Which occupied and virtual blocks of T1 and T2 matter: 10 electrons in 8 orbitals of 1,2-dioxetane with its C1–O4 bond stretched to 2.20 Å

1,2-dioxetane (C₂H₄O₂, SMILES C1COO1, with its heavy atoms numbered from the left), with its C1–O4 bond stretched from 1.44 to 2.20 Å. Bond lengths in Å: O3–O4 1.43; C1–H5 1.08. We keep 10 electrons in 8 localized RHF/6-31G* orbitals, and freeze the other 22. Filled in the mean field: 1 = σ(C1–O4), 2 = σ(O3–O4), 3 = σ(C1–H5), 4 = p(O3), 5 = p(O4). Empty: 6 = σ*(O3–O4), 7 = σ*(C1–O4), 8 = σ*(C1–H5).

H = Σ h_pq E_pq + ½ Σ (pq|rs)(E_pq E_rs − δ_qr E_ps), where E_pq = a_p†a_q + b_p†b_q, and a and b annihilate up and down electrons. Our bounds are for this finite model, defined by these rounded integrals, with h_pq = h_qp, (pq|rs) = (qp|rs) = (rs|pq) and all others zero. Repulsion integrals under 8 were replaced by their mean field. All energies are in millihartree.
h11 = −4422, h22 = −5167, h33 = −3368, h44 = −4130, h55 = −4580, h66 = −4460, h77 = −3323, h88 = −2386, h12 = −199, h13 = −45, h14 = −39, h15 = 2, h16 = 92, h17 = 605, h23 = −6, h24 = −2, h26 = 203, h27 = −20, h34 = −9, h35 = −12, h37 = −136, h38 = −167, h45 = −71, h67 = 1, h68 = −1, h78 = −54
(11|11) = 634, (11|22) = 485, (11|33) = 286, (11|44) = 313, (11|55) = 610, (11|66) = 524, (11|77) = 419, (11|88) = 275, (22|22) = 759, (22|33) = 218, (22|44) = 591, (22|55) = 547, (22|66) = 700, (22|77) = 310, (22|88) = 213, (33|33) = 721, (33|44) = 210, (33|55) = 217, (33|66) = 213, (33|77) = 463, (33|88) = 651, (44|44) = 779, (44|55) = 333, (44|66) = 548, (44|77) = 248, (44|88) = 205, (55|55) = 784, (55|66) = 602, (55|77) = 349, (55|88) = 212, (66|66) = 714, (66|77) = 320, (66|88) = 208, (77|77) = 538, (77|88) = 442, (88|88) = 648
(12|12) = 21, (13|13) = 8, (15|15) = 36, (16|16) = 25, (17|17) = 131, (24|24) = 35, (25|25) = 25, (26|26) = 218, (37|37) = 37, (38|38) = 157, (46|46) = 25, (56|56) = 30, (57|57) = 10, (67|67) = 8, (78|78) = 24
(11|12) = 21, (11|13) = 12, (11|16) = −16, (11|17) = −139, (11|26) = −136, (11|37) = 25, (11|38) = 34, (11|78) = 14, (22|12) = 27, (22|16) = −19, (22|17) = −117, (22|26) = 35, (22|27) = 11, (22|37) = 15, (22|38) = 16, (22|78) = 8, (33|17) = 100, (33|27) = −15, (33|38) = 13, (44|12) = 14, (44|16) = −11, (44|17) = −38, (44|26) = 181, (44|27) = 10, (44|37) = 9, (44|38) = 14, (44|67) = 9, (55|12) = 14, (55|16) = −8, (55|17) = −184, (55|26) = −174, (55|27) = 9, (55|37) = 19, (55|38) = 14, (55|67) = −8, (55|78) = 10, (66|12) = 19, (66|16) = −13, (66|17) = −144, (66|26) = −22, (66|27) = 12, (66|37) = 15, (66|38) = 15, (66|78) = 8, (77|17) = 57, (77|26) = −47, (77|27) = −14, (77|37) = 11, (77|38) = 103, (88|17) = 93, (88|27) = −14, (88|38) = −20
(12|16) = −21, (12|27) = −10, (12|67) = 11, (13|37) = 16, (13|78) = 11, (15|57) = −18, (16|27) = 10, (16|67) = −13, (17|26) = 68, (17|27) = −9, (17|38) = 34, (18|37) = 10, (18|78) = 9, (24|25) = 10, (24|46) = 27, (25|56) = −25, (26|67) = 8, (37|78) = 27

We want the energy E of the lowest singlet to within 2, using only some blocks of the three-index conditions. A block takes each factor from one class of the mean field's orbitals: occupied (o), {1,2,3,4,5}; virtual (v), {6,7,8}. The variational 2-RDM (two-electron reduced density matrix) lower bound, or bootstrap, is a semidefinite program. Its unknowns are the one- and two-body moments (expectation values), and it minimizes ⟨H⟩ under conditions that the true state meets. The moments that it finds, the minimizer, need not be those of any state. They can be taken real, and averaged over spin rotations. We start with the sum rules ⟨N⟩ = 10, ⟨E_pq N⟩ = 10⟨E_pq⟩ and ⟨S²⟩ = 0, and with ⟨O†O⟩ ≥ 0 for every O that removes two electrons (the P condition), adds two (Q) or moves one (G). At each step we try further conditions, shortlist them, and from that list keep the cheapest that meets the target, or else the cheapest that gains at least half as much as the best. A new block can be a matrix of its own, or share one with other blocks, which adds the entries between them. If it joins the last matrix that we kept, we count only the rise in cost.

For orbital 1, say, α1 = a1†a1, β1 = b1†b1, α1′ = 1 − α1, n1 = E11, m1 = 2 − n1, and d1 projects on double occupation. A configuration lists the number of electrons in each orbital. The upper bound comes from a truncated configuration-interaction (CI) trial state, here multireference CISD (up to two electrons moved from 22222000, 02222020 or 12222010), at −24754.52. Its main configurations, with their weights rounded down, are 22222000 88.4%, 02222020 4.0%, 12222010 3.0%, 20222200 1.5%, 11222110 0.77%, 22022002 0.61%. We build several such states with the help of full CI, which is affordable here, and pick one with a small error. Full CI also guides the search, by showing how much is left to gain. Numbers are computed in floating point unless they are called proved. Proved bounds are rounded outwards. Unproved energies and gains can be off by 1 in their last digit, as we round them so that they add up. Working uses the printed numbers, an expectation value given without working uses the unrounded moments, and a 0 may be a small number rounded.

Step 1. P, Q and G give −24766.11, which leaves a gap of 11.59. We show a few of the moments, rounded, in units of 10⁻⁴. We mostly pick ones that differ a lot from the trial state's, or that a test below depends on.
moment | meaning | trial state | minimizer
m1m3 | holes in σ(C1–O4) times holes in σ(C1–H5) | 54 | 396
m1n6 | holes in σ(C1–O4) times electrons in σ*(O3–O4) | 160 | 532
m3n7 | holes in σ(C1–H5) times electrons in σ*(C1–O4) | 79 | 435
m3n8 | holes in σ(C1–H5) times electrons in σ*(C1–H5) | 301 | 442
n6n7 | electrons in σ*(O3–O4) times electrons in σ*(C1–O4) | 147 | 654
E62² | a pair from σ(O3–O4) to σ*(O3–O4) | −2552 | −2728
E83² | a pair from σ(C1–H5) to σ*(C1–H5) | −1600 | −1928
Against the trial state, the minimizer changes the terms of H that move no electrons by +12.2. Among the others, it saves most on moving a pair from σ(C1–H5) to σ*(C1–H5) (−5.2), then a pair from σ(O3–O4) to σ*(O3–O4) (−3.8), then two electrons from σ(C1–O4) and σ(O3–O4) to σ*(O3–O4) and σ*(C1–O4) (−2.8).
With K = n6 + n7 + n8 electrons excited, ⟨K(K − 1)⟩/⟨K⟩ would be 1 for double excitations alone. It is 0.91 in the trial state and 1.46 in the minimizer, whose excitations come in larger bunches.

To find the numbered tests, we scan thousands of simple three-index inequalities at the minimizer, and pick a few that it breaks, favouring short ones with a large estimated gain.

Erdahl's T2 condition is ⟨O†O + OO†⟩ ≥ 0 for any sum O of products of a creator followed by two annihilators. The three-body terms cancel.
(1) This tests the spins and occupations of σ(C1–O4), σ(C1–H5) and σ*(C1–H5) with the T2 operators u = a1†a3a8 and v = b1†b3a8, writing (u,v) for ⟨u†v + vu†⟩.
(u,u) = ⟨α1′α3α8 + α1α3′α8′⟩ = ⟨α3′ − α1′α3′ + α1′α8 − α3′α8⟩ = 137 − 86 + 17 − 114 = −46, which is already impossible
(v,v) = ⟨β1′β3α8 + β1β3′α8′⟩ = ⟨β3′ − β1′β3′ + β1′α8 − β3′α8⟩ = 137 − 86 + 21 − 107 = −35, which is already impossible
(u,v) = ⟨a1†b3†b1a3⟩ = 27
For O = u − v, (O,O) = −46 + (−35) − 2(27) = −135, which is impossible. The trial state gives 16.7.

T1 is like T2, but for products of three annihilators.
(2) This tests the spins and occupations of σ(C1–H5), σ*(C1–O4) and σ*(C1–H5) with the T1 operators u = a3a7b8 and v = a3b7a8.
(u,u) = ⟨α3α7β8 + α3′α7′β8′⟩ = ⟨α3′ − α3′α7 − α3′β8 + α7β8⟩ = 137 − 102 − 107 + 31 = −41, which is already impossible
(v,v) = ⟨α3β7α8 + α3′β7′α8′⟩ = ⟨α3′ − α3′β7 − α3′α8 + β7α8⟩ = 137 − 115 − 114 + 31 = −61, which is already impossible
(u,v) = ⟨−a7†b8†b7a8⟩ = −20
For O = u + v, (O,O) = −41 + (−61) + 2(−20) = −142, which is impossible. The trial state gives 6.2.

A condition's cost is its number of Lagrange multipliers: one for an equation or inequality, and r(r + 1)/2 for each spin block with r rows, which makes 6304 for P, Q and G. Its least eigenvalue is that of its matrix at the current minimizer, in the moments' units, with a row for each distinct product of operators. Its gain is the rise in the bound when we add it and solve again.
condition | cost | least eigenvalue | gain
T1 on ooo | 875 | 8820 | 0.00
T1 on oov | 3315 | −90 | 1.12
T1 on ovv | 1155 | −86 | 3.57
T1 on vvv | 37 | 8845 | 0.00
T2 on o†oo | 9150 | −24 | 0.20
T2 on o†ov | 14175 | −83 | 3.69
T2 on o†vv | 1155 | 8796 | 0.00
T2 on v†oo | 3315 | 8802 | 0.00
T2 on v†ov | 5130 | −79 | 1.53
T2 on v†vv | 423 | −13 | 0.06
We keep T1 on ovv, and the gap falls to 8.02.

Step 2.
moment | meaning | trial state | minimizer
d6 | σ*(O3–O4) doubly occupied | 188 | 245
n7 | electrons in σ*(C1–O4) | 1368 | 1637
m3n8 | holes in σ(C1–H5) times electrons in σ*(C1–H5) | 301 | 391
n6n7 | electrons in σ*(O3–O4) times electrons in σ*(C1–O4) | 147 | 550
E71 | an electron from σ(C1–O4) to σ*(C1–O4) | 1860 | 1813
⟨K(K − 1)⟩/⟨K⟩ is 1.35, against 0.91 in the trial state.

(3) This tests the amplitude for moving a pair from σ(C1–H5) to σ*(C1–O4) with the T1 operators u = a3b3a8, v = a1b1a8 and w = a7b7a8.
(u,u) = ⟨α3β3α8 + α3′β3′α8′⟩ = ⟨α8 + α3′β3′ − α3′α8 − β3′α8⟩ = 102 + 100 − 101 − 94 = 7
(v,v) = ⟨α1β1α8 + α1′β1′α8′⟩ = ⟨α8 + α1′β1′ − α1′α8 − β1′α8⟩ = 102 + 468 − 21 − 24 = 525
(w,w) = ⟨α7β7α8 + α7′β7′α8′⟩ = ⟨1 − α7 − β7 − α8 + α7β7 + α7α8 + β7α8⟩ = 10000 − 819 − 819 − 102 + 518 + 32 + 46 = 8856
(u,v) = ⟨a3†b3†b1a1⟩ = 70
(u,w) = ⟨a7†b7†b3a3⟩ = −397
(v,w) = ⟨a7†b7†b1a1⟩ = −1982
For O = 13u + 2v + w, (O,O) = 169(7) + 4(525) + 8856 + 52(70) + 26(−397) + 4(−1982) = −2471, which is impossible. The trial state gives 873.

(4) This tests the spins and occupations of σ(O3–O4), σ*(O3–O4) and σ*(C1–O4) with the T2 operators u = b6†a6a7 and v = b2†a2a7.
(u,u) = ⟨α6β6′α7 + α6′β6α7′⟩ = ⟨β6 − α6β6 + α6α7 − β6α7⟩ = 292 − 245 + 112 − 164 = −5, which is already impossible
(v,v) = ⟨α2β2′α7 + α2′β2α7′⟩ = ⟨α2′ − α2′β2′ − α2′α7 + β2′α7⟩ = 262 − 192 − 105 + 112 = 77
(u,v) = ⟨−a2†b6†b2a6⟩ = −38
For O = 2u + v, (O,O) = 4(−5) + 77 + 4(−38) = −95, which is impossible. The trial state gives 20.

From here on we list a block on its own only if its least eigenvalue is negative, and among the six lowest for single blocks. We try only a few shared matrices: up to five that add a block to the last matrix that we kept and, from step 3, up to two that pair new blocks of the other type, T1 or T2. Where there are more to choose from, we compare their least eigenvalues, and favour low ones. We solve with 12 conditions, and list 8.
condition | cost | least eigenvalue | gain
T1 on oov | 3315 | −37 | 0.48
T2 on o†oo | 9150 | −13 | 0.07
T2 on o†ov | 14175 | −23 | 1.16
T2 on v†ov | 5130 | −56 | 0.70
T2 on v†vv | 423 | −5.9 | 0.02
T1 on ovv and ooo in one matrix | 2825 | −35 | 1.20
T1 on ovv and oov in one matrix | 7140 | −59 | 2.40
T1 on ovv and vvv in one matrix | 412 | −8.2 | 0.15
We keep T1 on ovv and ooo in one matrix, and the gap falls to 6.82.

Step 3.
moment | meaning | trial state | minimizer
d6 | σ*(O3–O4) doubly occupied | 188 | 251
n7 | electrons in σ*(C1–O4) | 1368 | 1660
m3n8 | holes in σ(C1–H5) times electrons in σ*(C1–H5) | 301 | 379
n6n7 | electrons in σ*(O3–O4) times electrons in σ*(C1–O4) | 147 | 518
E71 | an electron from σ(C1–O4) to σ*(C1–O4) | 1860 | 1808
⟨K(K − 1)⟩/⟨K⟩ is 1.34, against 0.91 in the trial state.

(5) This tests the amplitude for moving a pair from σ(C1–O4) to σ*(C1–O4) with the T1 operators u = a3b3a8, v = a1b1a8 and w = a7b7a8.
(u,u) = ⟨α3β3α8 + α3′β3′α8′⟩ = ⟨α8 + α3′β3′ − α3′α8 − β3′α8⟩ = 99 + 89 − 99 − 91 = −2, which is already impossible
(v,v) = ⟨α1β1α8 + α1′β1′α8′⟩ = ⟨α8 + α1′β1′ − α1′α8 − β1′α8⟩ = 99 + 461 − 30 − 31 = 499
(w,w) = ⟨α7β7α8 + α7′β7′α8′⟩ = ⟨1 − α7 − β7 − α8 + α7β7 + α7α8 + β7α8⟩ = 10000 − 830 − 830 − 99 + 517 + 30 + 49 = 8837
(u,v) = ⟨a3†b3†b1a1⟩ = 58
(u,w) = ⟨a7†b7†b3a3⟩ = −322
(v,w) = ⟨a7†b7†b1a1⟩ = −1967
For O = 14u + 3v + w, (O,O) = 196(−2) + 9(499) + 8837 + 84(58) + 28(−322) + 6(−1967) = −3010, which is impossible. The trial state gives 514.

(6) This tests the spins and occupations of σ(O3–O4), σ*(O3–O4) and σ*(C1–O4) with the T2 operators u = b6†a6a7, v = b2†a2a7 and w = b6†a1a6.
(u,u) = ⟨α6β6′α7 + α6′β6α7′⟩ = ⟨β6 − α6β6 + α6α7 − β6α7⟩ = 296 − 251 + 104 − 155 = −6, which is already impossible
(v,v) = ⟨α2β2′α7 + α2′β2α7′⟩ = ⟨α2′ − α2′β2′ − α2′α7 + β2′α7⟩ = 259 − 187 − 95 + 101 = 78
(w,w) = ⟨α1α6β6′ + α1′α6′β6⟩ = ⟨α6 − α1′α6 + α1′β6 − α6β6⟩ = 296 − 75 + 115 − 251 = 85
(u,v) = ⟨−a2†b6†b2a6⟩ = −39
(u,w) = ⟨−a7†a1α6 + a7†a1β6⟩ = −19 + 57 = 38
(v,w) = 0
For O = 4u + 2v − w, (O,O) = 16(−6) + 4(78) + 85 + 16(−39) − 8(38) − 4(0) = −627, which is impossible. The trial state gives 66.

We solve with 12 conditions, and list 9.
condition | cost | least eigenvalue | gain
T1 on oov | 3315 | −30 | 0.31
T2 on o†oo | 9150 | −8.9 | 0.08
T2 on o†ov | 14175 | −19 | 0.56
T2 on v†ov | 5130 | −52 | 0.64
T2 on v†vv | 423 | −6.6 | 0.02
T1 on ovv, ooo and oov in one matrix | 10440 | −62 | 2.27
T1 on ovv, ooo and vvv in one matrix | 742 | −7.4 | 0.18
T2 on v†ov and v†vv in one matrix | 8388 | −78 | 1.06
T2 on o†ov and v†ov in one matrix | 36180 | −65 | 2.28
We keep T1 on ovv, ooo and oov in one matrix, and the gap falls to 4.55.

Step 4.
moment | meaning | trial state | minimizer
d6 | σ*(O3–O4) doubly occupied | 188 | 232
m5 | holes in p(O4) | 22 | 96
n6n7 | electrons in σ*(O3–O4) times electrons in σ*(C1–O4) | 147 | 347
E21E76 | electrons from σ(C1–O4) to σ(O3–O4) and from σ*(O3–O4) to σ*(C1–O4) | −421 | −594
E61E72 | electrons from σ(C1–O4) to σ*(O3–O4) and from σ(O3–O4) to σ*(C1–O4) | 50 | −195
Against the trial state, the minimizer changes the terms of H that move no electrons by +10.3. Among the others, it saves most on moving two electrons from σ(C1–O4) and σ(O3–O4) to σ*(O3–O4) and σ*(C1–O4) (−3.3), then an electron from σ(C1–O4) to σ*(C1–O4) (−2.2), then a pair from σ(O3–O4) to σ*(O3–O4) (−1.9).
⟨K(K − 1)⟩/⟨K⟩ is 1.19, against 0.91 in the trial state.

(7) This tests the amplitude for moving two electrons from σ(C1–O4) and σ*(O3–O4) to σ(O3–O4) and σ*(C1–O4) with the T2 operators u = b6†a2a6 and v = b7†a1a6.
(u,u) = ⟨α2α6β6′ + α2′α6′β6⟩ = ⟨α6 − α2′α6 + α2′β6 − α6β6⟩ = 282 − 234 + 193 − 232 = 9
(v,v) = ⟨α1α6β7′ + α1′α6′β7⟩ = ⟨α6 − α1′α6 + α1′β7 − α6β7⟩ = 282 − 58 + 474 − 109 = 589
(u,v) = ⟨−a2†b7†b6a1⟩ = 118
For O = 5u − v, (O,O) = 25(9) + 589 − 10(118) = −366, which is impossible. The trial state gives 126.

We solve with 10 conditions, and list 7.
condition | cost | least eigenvalue | gain
T2 on o†oo | 9150 | −9.0 | 0.05
T2 on o†ov | 14175 | −9.2 | 0.31
T2 on v†ov | 5130 | −17 | 0.34
T2 on v†vv | 423 | −2.6 | 0.01
T1 on ovv, ooo, oov and vvv in one matrix | 1372 | −12 | 0.47
T2 on o†ov and v†ov in one matrix | 36180 | −27 | 0.90
T2 on o†oo and v†ov in one matrix | 27780 | −26 | 0.78
We keep T1 on ovv, ooo, oov and vvv in one matrix, and the gap falls to 4.08.

Step 5.
moment | meaning | trial state | minimizer
d6 | σ*(O3–O4) doubly occupied | 188 | 232
m4 | holes in p(O3) | 26 | 83
m5 | holes in p(O4) | 22 | 95
E21E76 | electrons from σ(C1–O4) to σ(O3–O4) and from σ*(O3–O4) to σ*(C1–O4) | −421 | −582
E61E72 | electrons from σ(C1–O4) to σ*(O3–O4) and from σ(O3–O4) to σ*(C1–O4) | 50 | −208
⟨K(K − 1)⟩/⟨K⟩ is 1.16, against 0.91 in the trial state.

(8) This tests the amplitude for moving two electrons from σ(C1–O4) and σ*(O3–O4) to σ(O3–O4) and σ*(C1–O4) with the T2 operators u = b6†a2a6, v = b7†a1a6 and w = b7†a6a7.
(u,u) = ⟨α2α6β6′ + α2′α6′β6⟩ = ⟨α6 − α2′α6 + α2′β6 − α6β6⟩ = 279 − 232 + 193 − 232 = 8
(v,v) = ⟨α1α6β7′ + α1′α6′β7⟩ = ⟨α6 − α1′α6 + α1′β7 − α6β7⟩ = 279 − 50 + 472 − 98 = 603
(w,w) = ⟨α6α7β7′ + α6′α7′β7⟩ = ⟨β7 + α6α7 − α6β7 − α7β7⟩ = 751 + 56 − 98 − 490 = 219
(u,v) = ⟨−a2†b7†b6a1⟩ = 117
(u,w) = ⟨a7†b6†b7a2⟩ = −54
(v,w) = ⟨−a7†a1α6 + a7†a1β7⟩ = −16 + (−304) = −320
For O = 7u − 2v − w, (O,O) = 49(8) + 4(603) + 219 − 28(117) − 14(−54) + 4(−320) = −777, which is impossible. The trial state gives 299.

We solve with 8 conditions, and list 6.
condition | cost | least eigenvalue | gain
T2 on o†oo | 9150 | −8.7 | 0.06
T2 on o†ov | 14175 | −9.7 | 0.26
T2 on v†ov | 5130 | −18 | 0.30
T2 on v†vv | 423 | −0.05 | 0.00
T2 on o†ov and v†ov in one matrix | 36180 | −29 | 0.79
T2 on o†oo and v†ov in one matrix | 27780 | −28 | 0.77
We keep T2 on o†oo and v†ov in one matrix, and the gap falls to 3.31.

Step 6.
moment | meaning | trial state | minimizer
m4 | holes in p(O3) | 26 | 70
m5 | holes in p(O4) | 22 | 72
n7 | electrons in σ*(C1–O4) | 1368 | 1485
E71 | an electron from σ(C1–O4) to σ*(C1–O4) | 1860 | 1876
E71E62 | electrons from σ(C1–O4) to σ*(C1–O4) and from σ(O3–O4) to σ*(O3–O4) | −1423 | −1565
⟨K(K − 1)⟩/⟨K⟩ is 1.08, against 0.91 in the trial state.

We solve with 8 conditions, and list 5.
condition | cost | least eigenvalue | gain
T2 on o†ov | 14175 | −0.27 | 0.00
T2 on o†oo, v†ov and o†ov in one matrix | 53550 | −9.5 | 0.53
T2 on o†oo, v†ov and o†vv in one matrix | 12255 | −3.6 | 0.17
T2 on o†oo, v†ov and v†oo in one matrix | 22290 | −2.0 | 0.07
T2 on o†oo, v†ov and v†vv in one matrix | 7083 | −3.0 | 0.08
The last addition has cut the gain of T2 on o†ov from 0.26 to 0.00. We keep T2 on o†oo, v†ov and o†ov in one matrix, and the gap falls to 2.78.

Step 7.
moment | meaning | trial state | minimizer
m2m3 | holes in σ(O3–O4) times holes in σ(C1–H5) | 1 | 56
m3n6 | holes in σ(C1–H5) times electrons in σ*(O3–O4) | 1 | 68
n6n8 | electrons in σ*(O3–O4) times electrons in σ*(C1–H5) | 1 | 68
E62² | a pair from σ(O3–O4) to σ*(O3–O4) | −2552 | −2637
E71E62 | electrons from σ(C1–O4) to σ*(C1–O4) and from σ(O3–O4) to σ*(O3–O4) | −1423 | −1553
Against the trial state, the minimizer changes the terms of H that move no electrons by +7.83. Among the others, it saves most on moving a pair from σ(O3–O4) to σ*(O3–O4) (−1.85), then two electrons from σ(C1–O4) and σ(O3–O4) to σ*(O3–O4) and σ*(C1–O4) (−1.71), then a pair from σ(C1–H5) to σ*(C1–H5) (−1.55).

We solve with 6 conditions, and list 3.
condition | cost | least eigenvalue | gain
T2 on o†oo, v†ov, o†ov and o†vv in one matrix | 20130 | −20 | 0.91
T2 on o†oo, v†ov, o†ov and v†oo in one matrix | 35790 | −17 | 0.88
T2 on o†oo, v†ov, o†ov and v†vv in one matrix | 11808 | −1.8 | 0.10
We keep T2 on o†oo, v†ov, o†ov and o†vv in one matrix, and the gap falls to 1.87.

T2′ extends T2 by letting each of its two squares add its own single annihilators, on any of the same orbitals, to O.
These seven additions cost 117252, and meet the target. Leaving out each matrix in turn would lose 0.40 and 2.21. For comparison, P, Q and G would leave 4.08 with all of T1 at a cost of 15792, or 1.33 with all of T2′ at a cost of 164856.

For the conditions that we kept, the Lagrange multipliers write H as a constant plus terms with nonnegative expectation values (a sum-of-squares certificate, too long to print). Rounding them and the trial state, checking in exact arithmetic and rounding the result outwards proves −24756.40 ≤ E ≤ −24754.52.
Evaluating the certificate in the trial state shows where the remaining gap is, rounded so as to add up: 0.16 in P, 0.09 in Q, 0.79 in G, 0.14 in T1 on ovv, ooo, oov and vvv in one matrix and 0.69 in T2 on o†oo, v†ov, o†ov and o†vv in one matrix. Full CI gives −24755.61, so 1.09 of the gap is the trial state's own error.